Bose–Hubbard model on the diamond lattice at fixed chemical potential: moment bootstrap

Each site of the infinite diamond lattice holds any number of bosons, n = b†b. A site has 4 neighbours.
H = −Σ_⟨ij⟩ (b_i†b_j + h.c.) + 6 Σ n_i(n_i − 1) − 2 Σ n_i.
Bound e, the lowest energy per site over all particle numbers.

Bounds and proved ranges are rounded outwards (lower ends down, upper ends up). Gaps come from the rounded bounds.

For a first lower bound, dropping (b_i − b_j)†(b_i − b_j) ≥ 0 from every bond leaves 6n(n − 1) − 6n on each site. For n = 0, 1, 2, … this convex function starts 0, −6, 0, 18, so e ≥ −6.

Trial states give the upper bounds −2.936 from a mean-field product with ⟨n⟩ = 0.85 and |⟨b⟩| = 0.75; −2.980 from a product of clusters of 4 sites.

The bootstrap works with the moments of a large periodic lattice's ground state, which stays a ground state when averaged over the space group, complex conjugation and the global phase. Let 1 be a neighbour of site 0, and average over the choices. Then
e = −2⟨n⟩ + 6⟨b†²b²⟩ − 4⟨b₀†b₁⟩.
Minimizing this under constraints that the ground state obeys gives a lower bound. For any operators O, the matrix ⟨O†O′⟩ is positive (positivity), and ⟨[H, O]⟩ = 0 (stationarity). As no O can lower the energy, the matrix G(O, O′) = ½⟨O†[H, O′] + O′†[H, O]⟩ is positive too (stability). For example,
G(b, b) = 2⟨n⟩ − 12⟨b†²b²⟩ + 4⟨b₀†b₁⟩
G(b†, b†) = −2 + 22⟨n⟩ + 12⟨b†²b²⟩ − 4⟨b₀†b₁⟩
G(n, n) = 4⟨b₀†b₁⟩
G(b², b²) = −8⟨b†²b²⟩ − 24⟨b†³b³⟩ + 8⟨b₀†²b₀b₁⟩
G(b†b², b†b²) = −10⟨b†²b²⟩ − 34⟨b†³b³⟩ − 12⟨b†⁴b⁴⟩ + 8⟨b₀†²b₀b₁⟩ + 4⟨b₀†³b₀²b₁⟩
G(b†², b†²) = 16 + 176⟨n⟩ + 152⟨b†²b²⟩ + 24⟨b†³b³⟩ − 16⟨b₀†b₁⟩ − 8⟨b₀†²b₀b₁⟩
G(b, b†b²) = −10⟨b†²b²⟩ − 12⟨b†³b³⟩ + 4⟨b₀†²b₀b₁⟩

The first rung is positivity for the operators 1, b₀², b₀³, and b, b† and n on site 0 and its 4 neighbours. Later rungs add stationarity and stability, which grow with the moments in use, and these groups of operators with their adjoints (not counting any that the first rung has):
hops (8 operators): b_i†b_j, n_j on bonds at site 0
far (24 operators): b within two steps
two-step (36 operators): b_i†b_k for two-step paths that contain site 0
cubics (42 operators): b_i, n_i b_i, n_i b_j, b_i†b_j² on the hops' bonds
pairs (17 operators): b_i², b_i b_j there
quartics (25 operators): b_i†²b_i², b_i†²b_i b_j, n_i n_j there
integers: ⟨O†(n₀ − m)(n₀ − m − 1)O′⟩ is positive, for m = 0…3 and O of degree 2 or less
Each dual certificate is checked in interval arithmetic. Its residual is controlled by a priori bounds ⟨b†ᵏbᵏ⟩ ≤ 1.5, 0.75, 0.44, 0.31, … for k = 1, 2, …, which follow from G(bᵏ, bᵏ) ≥ 0.

Each row keeps the earlier constraints. Where there was a choice, the first column shows the gap that each candidate would leave, and the best was taken. Gaps to −2.980 are relative to the size of the best trial state's hopping energy, which is 2.28.
gap if added | added | moments | largest matrix | e ≥ | gap | seconds (other candidates excluded)
– | first rung | 7 | 6 | −6.001 | 133% | 0.03
– | stationarity and stability | 11 | 6 | −6.001 | 133% | 0.03
hops 34%, far 133%, two-step 79%, cubics 29%, pairs 132%, quartics 128%, integers 132% | cubics | 35 | 26 | −3.636 | 29% | 0.06
hops 23%, far 26%, two-step 25%, pairs 26%, quartics 24%, integers 23% | integers | 52 | 26 | −3.501 | 23% | 0.1
hops 20%, far 18%, two-step 20%, pairs 23%, quartics 21% | far | 80 | 38 | −3.386 | 18% | 0.2
hops 17%, two-step 17%, pairs 16%, quartics 16% | quartics | 96 | 38 | −3.348 | 16% | 0.2
hops 13%, two-step 14%, pairs 15% | hops | 240 | 39 | −3.286 | 13% | 0.6
two-step 11%, pairs 13% | two-step | 251 | 75 | −3.228 | 11% | 0.9
– | pairs | 251 | 75 | −3.227 | 11% | 0.9
The last rung has 28 stationarity equations. Its gap is 23% without stability, 16%* without quartics, 14% without cubics, 13% without two-step, 13% without hops, 13% without far and still 11% without any one of stationarity, integers or pairs. An asterisk means that the solver stalled short of the optimum, and the entry is the best that was certified with those constraints or some of them.

Some optimal moments of the first and last rungs follow. They are uncertified, and quantities at an optimum use their unrounded values. Extremizing a moment on the last rung, with the energy held below the best trial state's, proves a range for it. A dash marks a first-rung moment that isn't in e.
moment | first rung | last rung | proved range
⟨n⟩ | 1.00 | 0.89 | 0.76 to 1.01
⟨b†²b²⟩ | 0.00 | 0.17 | 0.08 to 0.23
⟨b₀†b₁⟩ | 1.00 | 0.61 | 0.43 to 0.66
⟨n₀n₁⟩ | – | 0.75 | 0.50 to 0.99
⟨b†³b³⟩ | – | 0.010 | 0.0009 to 0.019
At the last optimum, G(b, b†b²)² ≤ G(b, b) G(b†b², b†b²) reads 0.592² ≤ 2.23 × 0.501. The bounds leave open whether the density is exactly 1. Maximizing e under the same constraints, with no trial state, gives e ≤ −2.023. In all, −3.227 ≤ e ≤ −2.980. Fitted to the last rung's moments, the operator A ≈ b₀ + 2.42n₀b₀ − 0.44 Σ_j b_j + 0.0081n₀ Σ_j b_j − 0.19 Σ_j n_j b_j has ⟨A†A⟩ = 0.0053 before rounding, against 0.89 for its first term alone, so its square is a nearly tight constraint.

With stationarity, stability, cubics, integers and far added, at other chemical potentials:
coefficient of Σ n | e ≥ | trial state's e | ⟨n⟩
1 | −1.07 | −0.85 | 0.41 to 0.74
−5 | −6.55 | −5.90 | 0.95 to 1.28
−8 | −10.37 | −9.52 | 1.12 to 1.60